Lowest level of a decomino with free and attractive walls

· A B C ·
· D E F G
H I · · ·
· J · · ·

In the union of these 10 unit squares, a particle has the energy ∫|∇ψ|² + ∮αψ², so that ∂ψ/∂n + αψ = 0 on the boundary. Here α = −2 along the bottom of EFG; and α = 0 (free, or Neumann) on every other wall. Bound the lowest eigenvalue λ, in the continuum. Where is the coarse lower bound's slack?

Bounds are rounded outwards (lower ones down, upper ones up). Gaps come from the printed bounds.

A constant ψ gives λ ≤ (−2×3)/10 = −3/5. Along a straight run of squares, the energy per unit probability is at least the lowest level of an interval with the same length and end coefficients.

direction | runs | length | α at the ends | level ≥
along x | ABC | 3 | 0, 0 | 0
along x | DEFG | 4 | 0, 0 | 0
along x | HI | 2 | 0, 0 | 0
along x | J | 1 | 0, 0 | 0
along y | ADIJ | 4 | 0, 0 | 0
along y | BE, CF | 2 | −2, 0 | −4.006
along y | G | 1 | −2, 0 | −4.266
along y | H | 1 | 0, 0 | 0

No square's two runs are cheaper than G's, so slicing gives λ ≥ −4.266.

From above, try a piecewise bilinear ψ with these corner values:

 ·  0  0  0  0  ·
 ·  0  1  1  3  4
 0  0  2 11 18 20
 0  0  0  ·  ·  ·
 ·  0  0  ·  ·  ·

Summed over A to J, ∫|∇ψ|² = (4 + 6 + 34 + 16 + 384 + 1084 + 1456 + 0 + 16 + 0)/6 = 500 and ∫ψ² = (4 + 12 + 52 + 28 + 678 + 2986 + 5284 + 0 + 16 + 0)/36 = 755/3. The integral of ψ² is 1874/3 where α = −2. So λ ≤ −2248/755 ≤ −2.977.

Hersch's method gives each shared edge its own number p, and adds p∫ψ² over that edge to the energy on one side and −p∫ψ² on the other, which changes nothing in total. Each square then separates into intervals with these Robin coefficients at their ends (α at walls), and λ is at least the lowest square's level. The table gives each interval's two coefficients and its ground state, with rounded constants and coordinates measured within the square, and adds up the exact levels, each rounded down.

square | x ends: ground state | y ends: ground state | level ≥
A | (0, −0.67): cosh(0.922x) | (−1.65, 0): cosh(1.75(1−y)) | −0.850 − 3.071 = −3.921
B | (0.67, −0.7): cosh(0.710x + 1.8) | (−1.76, 0): cosh(1.85(1−y)) | −0.504 − 3.421 = −3.925
C | (0.7, 0): cos(0.751(1−x)) | (−2.06, 0): cosh(2.12(1−y)) | 0.563 − 4.496 = −3.933
D | (0, −2.58): cosh(2.61x) | (2.24, 1.65): cos(1.69y − 0.92) | −6.803 + 2.872 = −3.931
E | (2.58, −0.68): sin(0.298x + 0.12) | (−2, 1.76): cosh(2.00(1−y) + 1.4) | 0.088 − 4.019 = −3.931
F | (0.68, −0.37): sin(0.230x + 0.33) | (−2, 2.06): sinh(2.00(1−y) + 2.1) | 0.052 − 3.996 = −3.944
G | (0.37, 0): cos(0.573(1−x)) | (−2, 0): cosh(2.07(1−y)) | 0.328 − 4.266 = −3.938
H | (0, −1.91): cosh(1.98x) | (0, 0): 1 | −3.935
I | (1.91, 0): cos(1.06(1−x)) | (1.91, −2.24): cosh(2.24y + 1.3) | 1.129 − 5.036 = −3.907
J | (0, 0): 1 | (0, −1.91): cosh(1.98y) | −3.935

Hence λ ≥ −3.944, set by F. Subdividing tightens this. Each row below uses the optimal p on its grid for the lower bound, and Rayleigh–Ritz with piecewise biquadratic functions for the upper one. Graded parts grow as 1:3:5:… from both ends.

parts per side | numbers p | functions | lower | upper | gap/(−upper) | time
1 | 11 | 59 | −3.939 | −3.858 | 2.1% | 6 ms
2 equal | 62 | 197 | −3.929 | −3.911 | 0.46% | 10 ms
4 graded | 284 | 713 | −3.9220 | −3.9177 | 0.11% | 30 ms
8 graded | 1208 | 2705 | −3.91994 | −3.91898 | 0.024% | 80 ms
16 graded | 4976 | 10529 | −3.91935 | −3.91910 | 0.0064% | 0.6 s

With undivided squares, the best p makes all 10 levels equal, and their Lagrange multipliers act as probabilities. On the best trial state the 10 inequalities have a total slack of −3.91910 − (−3.939) ≈ 0.020. The shares, uncertified, are:

square | multiplier | trial probability | slack
G | 59.7% | 60.6% | 26.0%
F | 31.2% | 31.0% | 16.7%
E | 8.0% | 7.2% | 23.0%
C | 0.6% | 0.7% | 4.9%
B | 0.2% | 0.2% | 0.7%
D | 0.3% | 0.2% | 19.2%
I | <0.1% | 0.1% | 8.9%
A | <0.1% | <0.1% | 0.6%
the other two together | <0.1% | <0.1% | <0.1%